Squares of differential operators for a position-dependent mass

(a) On the line, with p = −i d/dx, let H = (1/2)px²p + p² + x⁴ − 4x. Enclose E₀, the infimum of ⟨H⟩.
(b) As in (a), with H = (1/2)px²p + p² + 2x⁴ − 4x.
(c) As in (a), with H = (1/2)px²p + p² + 4x⁴ − 4x.

Bounds are rounded outwards (lower ones down, upper ones up). Gaps and percentages come from the rounded numbers as printed.

(a) H is real, so take ψ real. Products are reduced by parts: ∫fψψ′ = −½∫f′ψ².

The squares
  ‖x²ψ + (5/6)ψ′ − (5/6)ψ‖² = ⟨(25/36)p² + x⁴ − (5/3)x² − (5/3)x + 25/36⟩
  (1/2)‖xψ′‖² = ⟨(1/2)px²p⟩
  (11/36)‖ψ′ + (24/11)xψ − (17/11)ψ‖² = ⟨(11/36)p² + (16/11)x² − (68/33)x + 25/396⟩
  (7/33)‖xψ − (9/14)ψ‖² = ⟨(7/33)x² − (3/11)x + 27/308⟩
add up to ⟨H + 71/84⟩, so E₀ ≥ −71/84 > −0.846.

Mixing xψ′ into the squares does better:
  ‖x²ψ + (2/3)xψ′ + (1/4)ψ′ − (5/12)ψ‖² = ⟨(4/9)px²p + (1/3)pxp + (1/16)p² + x⁴ − (17/6)x² − (1/2)x + 65/144⟩
  (1/18)‖xψ′ − 3ψ′ − (9/2)xψ + (7/2)ψ‖² = ⟨(1/18)px²p − (1/3)pxp + (1/2)p² + (9/8)x² − (5/4)x − 19/72⟩
  (7/16)‖ψ′ + (40/21)xψ − (9/7)ψ‖² = ⟨(7/16)p² + (100/63)x² − (15/7)x − 37/336⟩
  (61/504)‖xψ − (27/61)ψ‖² = ⟨(61/504)x² − (3/28)x + 81/3416⟩
These add up to ⟨H + 37/366⟩, so E₀ ≥ −37/366 > −0.102.

The state e^(−(x − 2/3)²) has ⟨px²p⟩ = 43/36, ⟨p²⟩ = 1, ⟨x⁴⟩ = 1363/1296 and ⟨x⟩ = 2/3, so E₀ ≤ 43/72 + 1 + 1363/1296 − 8/3 = −23/1296 < −0.017.

So −0.102 ≤ E₀ ≤ −0.017, a gap of 3.1% of the height above the least value of H's Weyl symbol (2.72). Numerically (uncertified) E₀ ≈ −0.0292. On the same scale the lower bounds −0.846 and −0.102 miss it by 30% and 2.7%, and the upper by 0.45%.

(b) The squares
  2‖x²ψ + (1/2)ψ′ − (1/2)ψ‖² = ⟨(1/2)p² + 2x⁴ − 2x² − 2x + 1/2⟩
  (1/2)‖xψ′‖² = ⟨(1/2)px²p⟩
  (1/2)‖ψ′ + 2xψ − ψ‖² = ⟨(1/2)p² + 2x² − 2x − 1/2⟩
add up to ⟨H⟩, so E₀ ≥ 0.

Mixing xψ′ into the squares does better:
  2‖x²ψ + (19/40)xψ′ + (3/20)ψ′ − (9/40)ψ‖² = ⟨(361/800)px²p + (57/200)pxp + (9/200)p² + 2x⁴ − (15/4)x² − (3/5)x + 63/200⟩
  (39/800)‖xψ′ − (38/13)ψ′ − (80/13)xψ + (139/39)ψ‖² = ⟨(39/800)px²p − (57/200)pxp + (1083/2600)p² + (24/13)x² − (20/13)x − 673/1560⟩
  (7/13)‖ψ′ + (253/140)xψ − (617/700)ψ‖² = ⟨(7/13)p² + (64009/36400)x² − (156101/91000)x − 504811/910000⟩
  (407/2800)‖xψ − (93/185)ψ‖² = ⟨(407/2800)x² − (1023/7000)x + 95139/2590000⟩
These add up to ⟨H − 3521/5550⟩, so E₀ ≥ 3521/5550 > 0.634.

The state e^(−5(x − 1/2)²/4) has ⟨px²p⟩ = 17/16, ⟨p²⟩ = 5/4, ⟨x⁴⟩ = 193/400 and ⟨x⟩ = 1/2, so E₀ ≤ 17/32 + 5/4 + 193/200 − 2 = 597/800 < 0.747.

So 0.634 ≤ E₀ ≤ 0.747, a gap of 4.0% of the height above the least value of H's Weyl symbol (2.85). Numerically (uncertified) E₀ ≈ 0.7156. On the same scale the lower bounds 0.000 and 0.634 miss it by 25% and 2.9%, and the upper by 1.1%.

(c) The squares
  4‖x²ψ + (3/10)ψ′ − (3/10)ψ‖² = ⟨(9/25)p² + 4x⁴ − (12/5)x² − (12/5)x + 9/25⟩
  (1/2)‖xψ′‖² = ⟨(1/2)px²p⟩
  (16/25)‖ψ′ + (15/8)xψ − (11/16)ψ‖² = ⟨(16/25)p² + (9/4)x² − (33/20)x − 359/400⟩
  (3/20)‖xψ + (1/6)ψ‖² = ⟨(3/20)x² + (1/20)x + 1/240⟩
add up to ⟨H − 8/15⟩, so E₀ ≥ 8/15 > 0.533.

Mixing xψ′ into the squares does better:
  4‖x²ψ + (27/80)xψ′ + (1/10)ψ′ − (11/80)ψ‖² = ⟨(729/1600)px²p + (27/100)pxp + (1/25)p² + 4x⁴ − (103/20)x² − (4/5)x + 209/800⟩
  (71/1600)‖xψ′ − (216/71)ψ′ − (560/71)xψ + (217/71)ψ‖² = ⟨(71/1600)px²p − (27/100)pxp + (729/1775)p² + (196/71)x² − (511/355)x − 44639/56800⟩
  (39/71)‖ψ′ + (31/15)xψ − (307/390)ψ‖² = ⟨(39/71)p² + (12493/5325)x² − (9517/5325)x − 220091/276900⟩
  (13/300)‖xψ + (4/13)ψ‖² = ⟨(13/300)x² + (2/75)x + 4/975⟩
These add up to ⟨H − 171/130⟩, so E₀ ≥ 171/130 > 1.315.

The state e^(−4(x − 1/3)²/3) has ⟨px²p⟩ = 97/108, ⟨p²⟩ = 4/3, ⟨x⁴⟩ = 5035/20736 and ⟨x⟩ = 1/3, so E₀ ≤ 97/216 + 4/3 + 5035/5184 − 4/3 = 7363/5184 < 1.421.

So 1.315 ≤ E₀ ≤ 1.421, a gap of 3.5% of the height above the least value of H's Weyl symbol (3.04). Numerically (uncertified) E₀ ≈ 1.4019. On the same scale the lower bounds 0.533 and 1.315 miss it by 29% and 2.9%, and the upper by 0.63%.